Charge transfer with five strictly correlated electrons on 9 sites of a square lattice

A finite lattice model has five electrons, at most one per site. The sites are A (1,0), B (2,0), C (0,1), D (1,1), E (2,1), F (0,2), G (1,2), H (2,2), J (1,3):

    A B
  C D E
  F G H
    J

The Coulomb pair energy 36/r is rounded to w = 36, 25, 18, 16, 13, 12, 11 at squared distances r² = 1, 2, 4, 5, 8, 9, 10. For 0 ≤ x ≤ 0.7 the mean occupations are ρ = A 0.5, B 0.3 + x, C 0.6, D 0.4, E 0.7, F 1 − x, G 0.1 + x, H 0.6, J 0.8 − x. A plan is a mixture of configurations (lists of occupied sites) with these means, and V(x) is the least mean repulsion of any plan.

The pair energies are
   B  C  D  E  F  G  H  J
A 36 25 36 25 16 18 16 12
B    16 25 36 13 16 18 11
C       36 18 36 25 16 16
D          36 25 36 25 18
E             16 25 36 16
F                36 18 25
G                   36 36
H                      25

Lower bounds. For a potential u on the sites, let c be the least of repulsion minus summed u over the 126 configurations. Averaging over a plan gives V(x) ≥ c + Σ u_i ρ_i(x), a line of slope u_B + u_G − u_F − u_J. Each u below is optimal at the stated x, and a configuration that attains c is in brackets.
1. At x = 0, u = (3, 0, 20, 38, 37, 27, 38, 20, 3) has c = 240 − 125 = 115 (ACEFG) and Σuρ = 99.8 + 8x, so V ≥ 214.8 + 8x.
2. At x = 0.7, u = (25, 27, 12, 52, 45, 9, 43, 27, 0) has c = 240 − 152 = 88 (ABCEG) and Σuρ = 109.6 + 61x, so V ≥ 197.6 + 61x.
3. Lines 1 and 2 cross at x ≈ 0.32, where u = (25, 24, 25, 49, 42, 22, 40, 24, 0) has c = 240 − 156 = 84 (ABCEG) and Σuρ = 124.1 + 42x, so V ≥ 208.1 + 42x.
4. Lines 1 and 3 cross at x ≈ 0.20, where u = (2, 0, 19, 37, 37, 25, 36, 19, 2) has c = 222 − 102 = 120 (ACEFH) and Σuρ = 94.7 + 9x, so V ≥ 214.7 + 9x.
5. Lines 2 and 3 cross at x ≈ 0.55, where u = (25, 27, 25, 52, 45, 22, 43, 27, 0) has c = 240 − 165 = 75 (ABCEG) and Σuρ = 130.4 + 48x, so V ≥ 205.4 + 48x.
6. Lines 3 and 5 cross at x = 0.45, where u = (25, 27, 25, 50, 45, 22, 41, 27, 0) has c = 240 − 163 = 77 (ABCEG) and Σuρ = 129.4 + 46x, so V ≥ 206.4 + 46x.
7. Lines 3 and 6 cross at x ≈ 0.43, where u = (25, 26, 25, 49, 44, 22, 40, 26, 0) has c = 240 − 160 = 80 (ABCEG) and Σuρ = 127.3 + 44x, so V ≥ 207.3 + 44x.

Upper bounds. At both ends, and wherever the highest line changes, a plan attains it:
x = 0: 0.3 ACEFJ + 0.3 BDFHJ + 0.1 ACEFG + 0.1 ACEFH + 0.1 CEFHJ + 0.1 DEFHJ costs 0.3·205 + 0.3·203 + 0.1·240 + 0.1·222 + 0.1·222 + 0.1·240 = 214.8.
Lines 1 and 4, x = 0.1: 0.3 BDFHJ + 0.2 ACEFH + 0.2 ACEFJ + 0.1 ACEGJ + 0.1 BCEFG + 0.1 DEFHJ costs 0.3·203 + 0.2·222 + 0.2·205 + 0.1·216 + 0.1·237 + 0.1·240 = 215.6.
Lines 4 and 3, x = 6.6/33 = 0.2: 0.3 ACEFH + 0.3 BDFHJ + 0.2 ACEGJ + 0.1 BCEFG + 0.1 BDEFJ costs 0.3·222 + 0.3·203 + 0.2·216 + 0.1·237 + 0.1·221 = 216.5.
Lines 3 and 7, x = 0.8/2 = 0.4: 0.2 ABEFG + 0.2 ACEGH + 0.1 ACEFH + 0.1 BCDFH + 0.1 BCDHJ + 0.1 BCEGJ + 0.1 BDEFJ + 0.1 BDFHJ costs 0.2·237 + 0.2·240 + 0.1·222 + 0.1·228 + 0.1·206 + 0.1·215 + 0.1·221 + 0.1·203 = 224.9.
Lines 7 and 6, x = 0.9/2 = 0.45: 0.25 ABEFG + 0.25 ACEGH + 0.15 BCDHJ + 0.1 BCDFH + 0.1 BDEFJ + 0.05 BCEFH + 0.05 BCEGJ + 0.05 BDFHJ costs 0.25·237 + 0.25·240 + 0.15·206 + 0.1·228 + 0.1·221 + 0.05·223 + 0.05·215 + 0.05·203 = 227.1.
Lines 6 and 5, x = 1/2 = 0.5: 0.3 ABEFG + 0.2 ACEGH + 0.2 BCDHJ + 0.1 BCDFH + 0.1 BCEGJ + 0.1 BDEFH costs 0.3·237 + 0.2·240 + 0.2·206 + 0.1·228 + 0.1·215 + 0.1·248 = 229.4.
Lines 5 and 2, x = 7.8/13 = 0.6: 0.3 ABEFG + 0.2 BCDHJ + 0.1 ABCEG + 0.1 ACEGH + 0.1 BCDGH + 0.1 BCEGH + 0.1 BDEFH costs 0.3·237 + 0.2·206 + 0.1·240 + 0.1·240 + 0.1·249 + 0.1·242 + 0.1·248 = 234.2.
x = 0.7: 0.2 ABCEG + 0.2 ABEFG + 0.2 BCEGH + 0.1 ABDGH + 0.1 BCDGH + 0.1 BCDHJ + 0.1 BDEFH costs 0.2·240 + 0.2·237 + 0.2·242 + 0.1·262 + 0.1·249 + 0.1·206 + 0.1·248 = 240.3.
Mixing neighbouring plans attains it in between, so V is exact throughout. Its greatest sag below its end-to-end chord is 5.59, and relative to that the largest gap was 78% with 2 lines, 11% with 3 or 4, 1.8% with 5 and 0.89% with 6.

At a kink two potentials are optimal, so their difference stops a combination of counts n from fluctuating:
x | slope | in every optimal plan
0.1 | 8 → 9 | n(BE) − n(FG) = 0
0.2 | 9 → 42 | 19n(B) + 18n(A) + 7n(D) + n(C) − n(G) − 7n(J) − 8n(F) = 11, and also n(AB) = 1
0.4 | 42 → 44 | n(BEH) = 2
0.45 | 44 → 46 | n(ACFJ) = 2
0.5 | 46 → 48 | n(DG) = 1
0.6 | 48 → 61 | n(CF) = 1
For any bias b between 9 and 42, V(x) − bx is least at x = 0.2.